A strict-correlation bound on the ground state of three electrons hopping on 8 sites of a simple cubic lattice

A finite lattice model has three spin-polarized electrons, at most one per site. The sites are A (1,0,0), B (1,0,1), C (1,1,1), D (1,2,1), E (0,0,2), F (1,0,2), G (1,1,2), H (1,2,2). The Coulomb pair energy 36/r is rounded to w = 36, 25, 21, 18, 16, 15, 13 at squared distances r² = 1, 2, 3, 4, 5, 6, 8. An attraction −w to each of C and D (−50 on the site itself) gives the rounded site energies v = A −41, B −54, C −86, D −86, E −36, F −41, G −61, H −61. With n_i counting the particles on site i, the Hamiltonian is Ĥ = T + Σ v_i n_i + W, where W is the total repulsion and T hops with amplitude −t = −3 along the bonds AB, BC, BF, CD, CG, DH, EF, FG, GH. E₀ is its lowest eigenvalue.

Bounds are rounded outwards (lower ones down, upper ones up). Gaps come from the printed numbers.

The pair energies are
   B  C  D  E  F  G  H
A 36 25 16 16 18 16 13
B    36 18 25 36 25 16
C       36 21 25 36 25
D          15 16 25 36
E             36 25 16
F                36 18
G                   36

Upper bounds. Without hopping, a best configuration (list of occupied sites) is ACD, with repulsion 25 + 16 + 36 = 77 and site energy −213, so E₀ ≤ −136. A trial vector from diagonalizing 56 states gives E₀ ≤ −142.85, with ⟨n⟩ = A 0.08, B 0.22, C 0.97, D 0.96, E 0.12, F 0.39, G 0.16, H 0.10. Gaps are relative to the 6.85 that hopping gains.

Lower bounds. For any potential u, Ĥ = (T + Σ (v_i + u_i) n_i) + (W − Σ u_i n_i). The first part describes free fermions, and is at least the sum of its lowest filled levels, which are rounded down here. The second is classical, and is at least its minimum over the 56 configurations.
1. Take u = 0. The filled levels sum to −89.49 − 83.51 − 63.85 = −236.85. The classical minimum is 45, at AEH. So E₀ ≥ −191.85 (gap 715%).
2. Take u = −v, which leaves bare hopping. The filled levels sum to −7.60 − 4.05 − 2.64 = −14.29. The classical minimum is 77 − 213 = −136, at ACD (tied with BCD, CDE, CDF, CDG and CDH). So E₀ ≥ −150.29 (gap 109%).
3. Take the mean field of the trial occupations, Σ_{j≠i} w_ij ⟨n_j⟩, rounded and shifted: u = (4, 22, 9, 0, 5, 5, 30, 22). The filled levels sum to −87.12 − 76.48 − 40.45 = −204.05. The classical minimum is 77 − 74 = 3, at BGH. So E₀ ≥ −201.05 (gap 850%).
4. Maximize over u, which is Kohn–Sham theory with the strictly correlated functional, and round: u = (4, 16, 44, 38, 0, 5, 24, 25). The filled levels sum to −50.21 − 44.42 − 39.92 = −134.55. The classical minimum is 63 − 73 = −10, at ACH (tied with BDG, CDE, CDF and CDH). So E₀ ≥ −144.55 (gap 25%).

Before u is rounded, mixtures of the free ground states and of the classical minima share one density, A 0.08, B 0.30, C 0.70, D 0.92, E 0.17, F 0.38, G 0.30, H 0.15 (uncertified). The gap of 1.70 has two sources: the trial vector lies 0.69 above step 4's sum of levels and 1.01 above its classical minimum. Eight of the vector's likeliest configurations are
configuration | repulsion W | Σu | W − Σu above its minimum | probability
CDF | 36 + 25 + 16 = 77 | 87 | 0 | 0.371
BCD | 36 + 18 + 36 = 90 | 98 | 2 | 0.189
CDG | 36 + 36 + 25 = 97 | 106 | 1 | 0.144
CDE | 36 + 21 + 15 = 72 | 82 | 0 | 0.115
ACD | 25 + 16 + 36 = 77 | 86 | 1 | 0.068
CDH | 36 + 25 + 36 = 97 | 107 | 0 | 0.047
CFH | 25 + 25 + 18 = 68 | 74 | 4 | 0.013
BCH | 36 + 16 + 25 = 77 | 85 | 2 | 0.013

Changing the hopping, with u optimized anew and each gap relative to that hopping's gain:
t | E₀ ≥, with u = 0 | E₀ ≥, best u | E₀ ≤ | gap
1 | −189.1 | −138.333 | −138.057 | 13%
2 | −190.4 | −141.27 | −140.34 | 21%
3 | −191.9 | −144.55 | −142.85 | 25%
8 | −201.8 | −164.24 | −158.85 | 24%
20 | −240.6 | −216.09 | −207.61 | 12%
80 | −511.6 | −492.14 | −484.87 | 2.1%